A lower bound from overlapping impurity models for an open chain of 13 sites in the Hubbard model

The 13 sites have one orbital each, and the 12 bonds are 1–2–…–13. The Hamiltonian is H = −t Σ hᵢⱼ + U Σ nᵢ↑nᵢ↓, where hᵢⱼ = Σσ (c†ᵢσ cⱼσ + h.c.) hops along a bond. Here t = 1 and U = 4, so energies are in units of t.

We bound E₀, the lowest energy of this finite lattice model with 12 electrons, by writing H as small impurity models plus free electrons.

Bounds are rounded outwards (lower ones down, upper ones up). Gaps and their percentages come from the printed numbers.

The one-electron levels are ±1.950, ±1.802, ±1.564, ±1.247, ±0.868, ±0.445 and 0, so 12 free electrons close a shell below a gap of 0.445. The best determinant found, which breaks spin symmetry with |n↑ − n↓| up to 0.88, gives −6.483 and a matrix-product state of bond dimension 320 gives E₀ ≤ −8.312. The difference, 1.829, serves as the correlation energy.

Let P be the spin-summed density matrix of free electrons at a temperature τ. For τ = 2, the best of seven tried for single sites, the chemical potential is −0.34 and the occupations, each rounded from its full value, are 1.38, 1.35, 1.30, 1.22, 1.13, 1.03, 0.91, 0.81, 0.71, 0.62, 0.56, 0.51 and 0.48. In P, site i is tied to just one other orbital, its bath fᵢ ∝ Σ Pᵢⱼcⱼ over j ≠ i. Since 4n↑n↓ = 2(n − 1)² + 2(n − 1), we take from H, for each site, the two-orbital piece 2(nᵢ − 1)² − vΣσ(c†ᵢσfᵢσ + h.c.) + a(nᵢ − 1) + b(Σσ f†ᵢσfᵢσ − 1), with fᵢ normalized. What remains has no interaction, and the lowest energies of all the parts add up to a lower bound, although the fᵢ overlap. A piece's lowest energy is taken over all electron numbers. Below, fᵢ is row i of 100P, rounded and without its smallest entries, for the first of the equivalent sites; v, a and b are tuned; and the slack is the piece's mean in the symmetry-averaged trial state less its bound.

sites | fᵢ ∝ | v | a | b | energy ≥ | slack
1, 13 | 24c₂ | 0.46 | 0.57 | 0.25 | −0.3678 | 0.078
2, 12 | 24c₁ + 23c₃ | 0.75 | 0.33 | 0 | −0.8115 | 0.137
3, 11 | 23c₂ + 23c₄ | 0.68 | 0.57 | 0 | −0.7132 | 0.215
4, 10 | 23c₃ + 23c₅ | 0.73 | 0.57 | 0 | −0.7956 | 0.181
5, 9 | 23c₄ + 23c₆ | 0.68 | 0.57 | 0.01 | −0.7123 | 0.216
6, 8 | 23c₅ + 23c₇ | 0.73 | 0.57 | 0.01 | −0.7947 | 0.185
7 | 23c₆ + 23c₈ | 0.68 | 0.57 | 0.01 | −0.7123 | 0.217

The 13 pieces add up to at least −9.1025. H's one-body matrix less theirs has eigenvalues e = −0.5916, −0.5827, −0.5807, −0.5802 (twice), −0.5752, −0.5731, −0.5715, −0.5700, −0.5698 (twice), −0.5677 and −0.5675, and the remainder is Σ e(n − 1) over those orbitals, plus (U/2)(12 − 13) = −2. With 12 electrons Σ e(n − 1) is at least 0.498, so E₀ ≥ −2 + 0.498 − 9.1025 = −10.6045. The 13 pieces' slacks add up to 2.241, which is 98% of the 2.2925 between this and the upper bound. The pieces take so much hopping that the gap at the Fermi level shrinks from 0.445 to almost nothing in the remainder.

With P unrounded, τ sets how far the baths reach. A piece can also be a bond with its baths (orthogonalized to it and each other), any one-body terms and tuned shares of U. Each bound is found and verified in about 0.2 s for sites and 0.7 s for bonds, and gaps are shares of the correlation energy.

τ | neighbours' share of Σ Pᵢⱼ², i ≠ j | E₀ ≥ from 13 sites | gap | E₀ ≥ from 12 bonds | gap
0.1 | 86% | −11.943 | 199% | −10.287 | 108%
0.2 | 90% | −11.611 | 180% | −10.124 | 99%
0.3 | 94% | −11.264 | 161% | −9.895 | 87%
0.5 | 97% | −10.789 | 135% | −9.445 | 62%
0.7 | 99% | −10.575 | 124% | −9.167 | 47%
1 | 99% | −10.472 | 118% | −9.074 | 42%
2 | 99.9% | −10.465 | 118% | −9.235 | 50%

At τ = 1, the 11 connected triples with their baths (up to six orbitals, 21 s) give E₀ ≥ −8.767, a gap of 25%. Without baths, the bounds and gaps are −15.751 (407%) for sites, −12.654 (237%) for bonds, −9.760 (79%) for triples and −9.094 (43%) for connected sets of four. At best, −8.767 ≤ E₀ ≤ −8.312. At other U, the best of those temperatures give:

U | best determinant | E₀ ≤ | τ | E₀ ≥ from sites | gap | τ | E₀ ≥ from bonds | gap
0.5 | −14.359 | −14.420 | 0.1 | −14.593 | 284% | 0.1 | −14.490 | 115%
1 | −12.969 | −13.212 | 0.1 | −13.767 | 228% | 0.1 | −13.419 | 85%
2 | −10.233 | −11.157 | 0.5 | −12.425 | 137% | 0.7 | −11.576 | 45%
8 | −3.912 | −5.626 | 2 | −8.532 | 170% | 1 | −6.881 | 73%